Casimir bounds for a Heisenberg magnet on a graph of nine sites and 16 bonds

Site i has spin sᵢ and spin vector Sᵢ (ħ = 1). Enclose the lowest eigenvalue E₀ of
  (a) H = 4S₁·S₂ + 4S₁·S₃ + S₂·S₃ + 4S₂·S₄ + 4S₂·S₅ + S₂·S₆ + S₂·S₇ + 4S₃·S₄ + 4S₃·S₅ + 4S₃·S₆ + S₃·S₈ + S₅·S₇ + S₆·S₈ + 4S₇·S₈ + S₇·S₉ + S₈·S₉, with spin 1 on sites 1, 4, 7, 8 and 9; 1/2 on sites 2, 3, 5 and 6
  (b) H = 3S₁·S₂ + 3S₁·S₃ + S₂·S₃ + S₂·S₄ + S₂·S₅ + S₂·S₆ + S₂·S₇ + S₃·S₄ + S₃·S₅ + S₃·S₆ + S₃·S₈ + 3S₅·S₇ + 3S₆·S₈ + S₇·S₈ + 3S₇·S₉ + 3S₈·S₉, with spin 1 on sites 1 and 4; 1/2 on sites 2, 3, 5, 6, 7, 8 and 9

(a) Giving each term its own lowest eigenvalue, E₀ ≥ −85/2. Larger blocks can do better, and the addition of angular momenta solves some of them.

If the spins of two groups of sites add up to p ≥ q, the scalar product of their spin vectors is at least −q(p + 1). Allowing stars (a site with some of its neighbours), write H as the sum of the left sides in
  2S₇·S₈ ≥ −2·1·2 = −4
  3S₂·(S₁ + S₄ + S₅) ≥ −3·(1/2)·(7/2) = −21/4
  S₂·(S₁ + S₄ + S₅ + S₆ + S₇) ≥ −(1/2)·5 = −5/2
  3S₃·(S₁ + S₄ + S₅ + S₆) ≥ −3·(1/2)·4 = −6
  S₃·(S₁ + S₂ + S₄ + S₅ + S₆ + S₈) ≥ −(1/2)·(11/2) = −11/4
  S₇·(S₅ + S₈ + S₉) ≥ −1·(7/2) = −7/2
  S₈·(S₆ + S₇ + S₉) ≥ −7/2
The shared terms add up: 2 + 1 + 1 = 4 for S₇·S₈; 3 + 1 = 4 for S₁·S₂, S₂·S₄, S₂·S₅, S₁·S₃, S₃·S₄, S₃·S₅, S₃·S₆. So E₀ ≥ −55/2 = −27.5.

Over all pairs of a group with total spin S, Σ Sᵢ·Sⱼ = [S(S+1) − Σ sᵢ(sᵢ+1)]/2. Allowing fully connected groups, write H as the sum of the left sides in
  S₇·S₈ ≥ −1·2 = −2
  3S₂·(S₁ + S₄ + S₅) ≥ −21/4
  S₂·(S₁ + S₃ + S₄ + S₅ + S₆ + S₇) ≥ −11/4
  3S₃·(S₁ + S₄ + S₅ + S₆) ≥ −6
  S₃·(S₁ + S₄ + S₅ + S₆ + S₈) ≥ −5/2
  S₇·(S₅ + S₈) ≥ −1·(5/2) = −5/2
  S₈·(S₆ + S₇) ≥ −5/2
  S₇·S₈ + S₇·S₉ + S₈·S₉ ≥ (0 − 3·2)/2 = −3
Here 1 + 1 + 1 + 1 = 4 for S₇·S₈; 3 + 1 = 4 for S₁·S₂, S₂·S₄, S₂·S₅, S₁·S₃, S₃·S₄, S₃·S₅, S₃·S₆. So E₀ ≥ −53/2 = −26.5. Allowing bipartite blocks (two groups with every bond between them) gains nothing.

For an upper bound, take the state with
  S₁ + S₄ + S₅ + S₆ (spin 3) and S₂ + S₃ (spin 1) coupled to spin 2 up, with scalar product −4 and ⟨S₁ᶻ⟩ = ⟨S₄ᶻ⟩ = 8/9, ⟨S₂ᶻ⟩ = ⟨S₃ᶻ⟩ = −1/3, ⟨S₅ᶻ⟩ = ⟨S₆ᶻ⟩ = 4/9
  the singlet S₇·S₈ = −2
  S₉ᶻ = 1
In a group of sites at its largest spin p, Sᵢ acts as sᵢ/p times the group's spin, and an inner bond gives sᵢsⱼ. The moments follow from a rule: if spins p and q are coupled to total spin S with Sᶻ = S, the first has the mean z component [S(S+1) + p(p+1) − q(q+1)]/(2S + 2). A bond between separate factors of the state gives ⟨Sᵢᶻ⟩⟨Sⱼᶻ⟩. This gives ⟨H⟩ = 4·(−2/3) + 4·(−2/3) + 1/4 + 4·(−2/3) + 4·(−1/3) − 1/3 + 4·(−2/3) + 4·(−1/3) + 4·(−1/3) + 4·(−2) = −91/4 = −22.75.

Hence −26.5 ≤ E₀ ≤ −22.75, a gap of 16% of the trial energy's depth below the spectrum's mean (at 0). Numerically (uncertified) E₀ ≈ −23.0561, so the lower bound has 92% of the slack.

(b) Term by term, E₀ ≥ −23.

Allowing stars, write H as the sum of the left sides in
  2S₁·(S₂ + S₃) ≥ −4
  S₂·(S₁ + S₃ + S₄ + S₅ + S₆ + S₇) ≥ −5/2
  S₃·(S₁ + S₄ + S₅ + S₆ + S₈) ≥ −(1/2)·(9/2) = −9/4
  3S₇·(S₅ + S₉) ≥ −3·(1/2)·2 = −3
  2S₈·(S₆ + S₉) ≥ −2·(1/2)·2 = −2
  S₈·(S₆ + S₇ + S₉) ≥ −(1/2)·(5/2) = −5/4
Here 2 + 1 = 3 for S₁·S₂, S₁·S₃, S₆·S₈, S₈·S₉. So E₀ ≥ −15.

Allowing fully connected groups, write H as the sum of the left sides in
  S₁·(S₂ + S₃) ≥ −2
  S₂·(S₁ + S₄ + S₆) ≥ −(1/2)·(7/2) = −7/4
  S₃·(S₁ + S₄ + S₅) ≥ −7/4
  2S₇·(S₅ + S₉) ≥ −2
  2S₈·(S₆ + S₉) ≥ −2
  S₁·S₂ + S₁·S₃ + S₂·S₃ ≥ (0 − 2 − 2·(3/4))/2 = −7/4
  S₂·S₅ + S₂·S₇ + S₅·S₇ ≥ (3/4 − 3·(3/4))/2 = −3/4
  S₃·S₆ + S₃·S₈ + S₆·S₈ ≥ −3/4
  S₇·S₈ + S₇·S₉ + S₈·S₉ ≥ −3/4
Here 1 + 1 + 1 = 3 for S₁·S₂, S₁·S₃; 2 + 1 = 3 for S₅·S₇, S₇·S₉, S₆·S₈, S₈·S₉. So E₀ ≥ −27/2 = −13.5. Allowing bipartite blocks gains nothing.

For an upper bound, take the state with
  S₁ + S₄ (spin 2) and S₂ + S₃ (spin 1) coupled to spin 1 up, with scalar product −3 and ⟨S₁ᶻ⟩ = ⟨S₄ᶻ⟩ = 3/4, ⟨S₂ᶻ⟩ = ⟨S₃ᶻ⟩ = −1/4
  S₅ + S₉ (spin 1) and S₇ coupled to spin 1/2 up, with scalar product −1 and ⟨S₅ᶻ⟩ = ⟨S₉ᶻ⟩ = 1/3, ⟨S₇ᶻ⟩ = −1/6
  the singlet S₆·S₈ = −3/4
This gives ⟨H⟩ = 3·(−3/4) + 3·(−3/4) + 1/4 − 3/4 + (−1/4)·(1/3) + (−1/4)·(−1/6) − 3/4 + (−1/4)·(1/3) + 3·(−1/2) + 3·(−3/4) + 3·(−1/2) = −89/8 = −11.125.

Hence −13.5 ≤ E₀ ≤ −11.125, a gap of 21% of the trial energy's depth below the spectrum's mean (at 0). Numerically E₀ ≈ −12.1227, so the lower bound has 58% of the slack.